The first gap of a non-separable three-dimensional optical lattice, without searching the zone

An atom in the infinite continuum has H = −(∂x² + ∂y² + ∂z²) + V, of period 2π in each coordinate, with

V = −0.5 C₁ − 0.5 C₂ − 0.6 C₃ + 0.3 C₄ − 0.5 C₅ + 0.2 C₆
C₁ = cos x
C₂ = cos y
C₃ = cos z
C₄ = cos y cos z
C₅ = cos 2x cos z
C₆ = cos x cos 2z

All quantities are dimensionless, and Eₙ(k) is the nth Bloch level. Bound Δ = min E₂(k) − max E₁(k).

Bounds are rounded outwards (lower ones down, upper ones up). Percentages and bounds on Δ come from the printed numbers.

First compare with separable potentials. For factors in [−1, 1], a product falls short of 1 by at most the sum of their shortfalls, and is at most the mean of their squares. Both bounds are exact at the origin:

−1 + cos y + cos z ≤ C₄ ≤ 1/2 + (1/4) cos 2y + (1/4) cos 2z
−1 + cos 2x + cos z ≤ C₅ ≤ 1/2 + (1/4) cos 4x + (1/4) cos 2z
−1 + cos x + cos 2z ≤ C₆ ≤ 1/2 + (1/4) cos 2x + (1/4) cos 4z
V ≥ V₋ = −0.75 − 0.3 cos x − 0.125 cos 4x − 0.2 cos y − 0.3 cos z + 0.075 cos 2z
V ≤ V₊ = 0.75 − 0.5 cos x − 0.45 cos 2x − 0.5 cos y + 0.075 cos 2y − 1.1 cos z + 0.075 cos 2z + 0.05 cos 4z

Their bands are sums of one-dimensional bands, whose edges are periodic or antiperiodic levels. Leaving out the constants:

axis | V₋: band 1 starts above | V₋: band 2 starts above | V₊: band 1 ends below
x | −0.044 | 0.387 | −0.107
y | −0.020 | 0.344 | −0.019
z | −0.042 | 0.381 | −0.399

So E₁ ≤ 0.75 − 0.107 − 0.019 − 0.399 = 0.225 and, exciting along y, E₂ ≥ −0.75 − 0.044 + 0.344 − 0.042 = −0.492. These bounds overlap, so they don't decide whether there is a gap.

Next put walls at x, y, z = ±π. Every Bloch state is allowed by free (Neumann) walls, and every state within hard (Dirichlet) walls obeys any Bloch condition. So at all k, E₂ is at least the second free level N₂, and E₁ at most the first hard level D₁. The box's states separate by parity. Term by term V ≥ −(0.5×1 + 0.5×1 + 0.6×1 + 0.3×1 + 0.5×1 + 0.2×1) = −2.6, and subdividing the cell proves V ≥ v = −1.61.

The factor cosⁿ(x/2) vanishes on the walls, and has ⟨−∂x²⟩ = n²/(8n − 4) and ⟨cos hx⟩ = n!²/[(n − h)!(n + h)!]. The product with n = 2, 1 and 1 has kinetic energy 1/3 + 1/4 + 1/4, and ⟨C₁⟩ = 2/3, ⟨C₂⟩ = 1/2, ⟨C₃⟩ = 1/2, ⟨C₄⟩ = 1/4, ⟨C₅⟩ = 1/12 and ⟨C₆⟩ = 0. So D₁ ≤ −0.016.

N₂ is the least of the second all-even free level and the other parities' lowest ones.

In large bases of sines and cosines, Ritz's method and a Schur complement, with V ≥ −1.61 on the omitted functions, give:

walls | first function | its energy | lowest level | second level
free | 1 | 0 | [−0.365, −0.364] | [0.690, 0.691]
free | sin(z/2) | 0.55 | [0.209, 0.210] | –
free | sin(y/2) | 0.5 | [0.11030, 0.11031] | –
free | sin(x/2) | 0.5 | [0.237, 0.238] | –
free | sin(y/2) sin(z/2) | 1.125 | [0.856, 0.857] | –
free | sin(x/2) sin(z/2) | 1.05 | [0.770, 0.771] | –
free | sin(x/2) sin(y/2) | 1 | [0.713, 0.714] | –
free | sin(x/2) sin(y/2) sin(z/2) | 1.625 | [1.435, 1.436] | –
hard | cos(x/2) cos(y/2) cos(z/2) | 0.025 | [−0.07460, −0.07459] | –

So N₂ ≥ 0.11030, from the sin(y/2) level, D₁ ≤ −0.07459, and Δ ≥ 0.18489. Conversely, E₂ ≤ 0.11031 at k = (0, 1/2, 0) and E₁ ≥ −0.07460 at (1/2, 1/2, 1/2), so Δ ≤ 0.18491. Reflected in the walls, a box's states are Bloch states, and here the walls lose nothing within the precision. Smaller bases, with at least one function for each level, fall short of that upper bound on Δ as follows.

kinetic energy up to | free functions | N₂ ≥ | D₁ ≤ | Δ ≥ | relative shortfall | time
1 | 11 | −0.72 | 0.03 | −0.75 | 506% | 31 ms
2.5 | 35 | 0.09 | 0.03 | 0.06 | 68% | 0.1 s
5 | 78 | 0.103 | −0.067 | 0.170 | 8.1% | 41 ms
10 | 184 | 0.11020 | −0.07445 | 0.18465 | 0.14% | 46 ms
20 | 471 | 0.11030 | −0.07459 | 0.18489 | 0.011% | 82 ms

Moving one pair of walls to 0 and 2π gives N₂ ≥ −0.285 and D₁ ≤ 0.462 for x; N₂ ≥ −0.25 and D₁ ≤ 0.243 for y; N₂ ≥ −0.28 and D₁ ≤ 0.368 for z. Each of these fails to separate the bands.